First hole band in a continuum model of twisted bilayer MoTe₂ at 3.7°, with a 20 meV bias

Take a moiré period of 5.5 nm and a mass of 0.6 mₑ, rounded so that a wave p = (h, j), in reciprocal vectors 60° apart, costs 110|p|² = 110(h² + hj + j²) meV. Summing over g = (1, 0), (−1, 1), (0, −1), and with illustrative couplings, one valley's holes see −30 Σ cos(g·r + 108°) + 10 in layer 1 and −30 Σ cos(g·r − 108°) − 10 in layer 2. Tunnelling out of layer 2 multiplies by −13 Σ exp(iq·r), over q = (−1/3, −1/3), (2/3, −1/3), (−1/3, 2/3). Bloch vector k has p = k + G + K in layer 1 and k + G − K in layer 2, with K = (1/3, 1/3). G is any reciprocal vector. With bands E₁(k) ≤ E₂(k) ≤ …, bound the first one's width W and the gap Δ = min E₂ − max E₁, and test whether the band is topological.

Bounds not marked as approximate are rounded outwards (lower ones down, upper ones up), scaled squared distances up and margins down. Percentages and bounds on W and Δ come from the printed numbers.

The potential is at least −98.1 and the tunnelling at most 39 in norm, so H ≥ 110|p|² − 137.1. Using that on the waves beyond a cutoff, in the Schur complement, gives a lower matrix to set against Ritz's. At Γ and ±K, combine each wave with its turns by 120°, which takes (1, 0) to (−1, 1), and by 240°, weighted by 1, ωᵐ and ω²ᵐ, with ω = exp(2πi/3). H conserves this rotation index m, and the waves with |p|² ≤ 1/3 give these small matrices:

k | m | layer: diagonal entry | size of coupling | lowest level ≤ | with more waves
Γ | 0 | 1: 110/3 + 10 − 30 cos 108° ≈ 55.94; 2: 110/3 − 10 − 30 cos 108° ≈ 35.94 | 26 | 18.1 | [15.9, 16.0]
Γ | 1 | 1: 110/3 + 10 − 30 cos 228° ≈ 66.74; 2: 110/3 − 10 − 30 cos 228° ≈ 46.74 | 13 | 40.4 | [29.4, 29.5]
Γ | 2 | 1: 110/3 + 10 − 30 cos 348° ≈ 17.32; 2: 110/3 − 10 − 30 cos 348° ≈ −2.68 | 13 | −9.0 | [−14.7, −14.6]
K | 0 | 1: 110/3 + 10 − 30 cos 108° ≈ 55.94; 2: −10 | 13√3 | −16.9 | [−28.5, −28.4]
K | 1 | 1: 110/3 + 10 − 30 cos 348° ≈ 17.32 | – | 17.4 | [6.5, 6.6]
K | 2 | 1: 110/3 + 10 − 30 cos 228° ≈ 66.74 | – | 66.8 | [49.9, 50.0]
−K | 0 | 1: 10; 2: 110/3 − 10 − 30 cos 108° ≈ 35.94 | 13√3 | −3.0 | [−12.2, −12.1]
−K | 1 | 2: 110/3 − 10 − 30 cos 348° ≈ −2.68 | – | −2.6 | [−12.9, −12.8]
−K | 2 | 2: 110/3 − 10 − 30 cos 228° ≈ 46.74 | – | 46.8 | [34.9, 35.0]

In the whole zone |k| ≤ 1/√3, and one lower matrix serves for all levels below 11 if the omitted waves lie higher:

waves | omitted waves at least | upper − lower for E₁ and E₂ at the corners
24 | 110(√(13/3) − 1/√3)² − 137.1 ≈ 112 | up to about 2.0
42 | 110(√(19/3) − 1/√3)² − 137.1 ≈ 277 | up to about 0.052
72 | 110(√(31/3) − 1/√3)² − 137.1 ≈ 628 | up to about 0.00022

The rotations and a mirror with complex conjugation leave 1/6 of the zone, a triangle with corners Γ = (0, 0), K′ = (2/3, −1/3) and K = (1/3, 1/3) (K′ is equivalent to −K). Cut it into cells, and let μ ≤ E₁ be the lower matrix's least eigenvalue. For any point c, μ − 110|k − c|² is concave in k, so its least value at the corners bounds the whole cell. With rounded entries, four triangles give E₁ ≥ −30.9:

corners | μ there | c | 110 × squared distance to c | least difference
Γ, (1/3, −1/6), (1/6, 1/6) | −14.7, −16.9, −22.5 | (0.2, 0.1) | 7.7, 5.9, 0.4 | −22.9
(1/6, 1/6), (1/3, −1/6), K | −22.5, −16.9, −28.5 | (0.33, 0.19) | 3.5, 13.9, 2.4 | −30.9
(1/3, −1/6), (1/2, 0), K | −16.9, −22.6, −28.5 | (0.33, 0.19) | 13.9, 3.6, 2.4 | −30.9
(1/3, −1/6), K′, (1/2, 0) | −16.9, −12.9, −22.6 | (0.47, −0.03) | 6.2, 7.9, 0.3 | −23.1

From above, freeze each cell's lowest state at its centre. Its energy is convex in k, so the corners prove E₁ ≤ −8.4:

corners | frozen state's energy there
Γ, (1/3, −1/6), (1/6, 1/6) | −9.9, −13.7, −18.0
(1/6, 1/6), (1/3, −1/6), K | −22.0, −8.4, −25.3
(1/3, −1/6), (1/2, 0), K | −8.5, −22.1, −25.3
(1/3, −1/6), K′, (1/2, 0) | −13.7, −9.5, −18.6

E₂ is bounded from below like E₁, after adding to the lower matrix a large multiple of the projector on the centre's lowest state, which has rank one. Conversely, E₁ ≤ −28.4946 at K, E₁ ≥ −12.8679 at K′ and E₂ ≤ −12.1359 at −K, so Δ ≤ 0.7320 and W ≥ 15.6267. The slack is the distance to that, as a share of it. Now bisect the worst cell repeatedly, each half keeping its parent's bound if that is better. Here the corner values and distances aren't rounded.

triangles, at most | min E₁ ≥ | max E₁ ≤ | min E₂ ≥ | W ≤ | slack | time
4 | −30.8 | −8.4 | −12.4 | 22.4 | 43% | 0.2 s
16 | −28.51 | −12.52 | −12.14 | 15.99 | 2.3% | 0.7 s
64 | −28.5038 | −12.8677 | −12.1398 | 15.6361 | 0.060% | 1.2 s

So 15.6267 ≤ W ≤ 15.6361 and 0.7279 ≤ Δ ≤ 0.7320 meV. The band is isolated, with Δ/W ≥ 0.046, and has m = 2, 0 and 1 at Γ, K and −K. Up to sign, their sum is the Chern number modulo 3, so that is a multiple of 3, perhaps zero.

As the phase varies from its 108°, these are the lowest state's m and the least margin by which it lies below the next:

phase | Γ | K | −K
10° | 0, by 56 | 0, by 64 | 0, by 58
40° | 0, by 36 | 0, by 62 | 0, by 45
70° | 0, by 4.4 | 0, by 47 | 0, by 18
100° | 2, by 24 | 0, by 36 | 0, by 1.2
130° | 2, by 24 | 0, by 34 | 1, by 2.4
160° | 2, by 18 | 0, by 39 | 0, by 2.9

So bands 1 and 2 touch at Γ between 70 and 100°, and at −K between 100 and 130°, and at −K between 130 and 160°.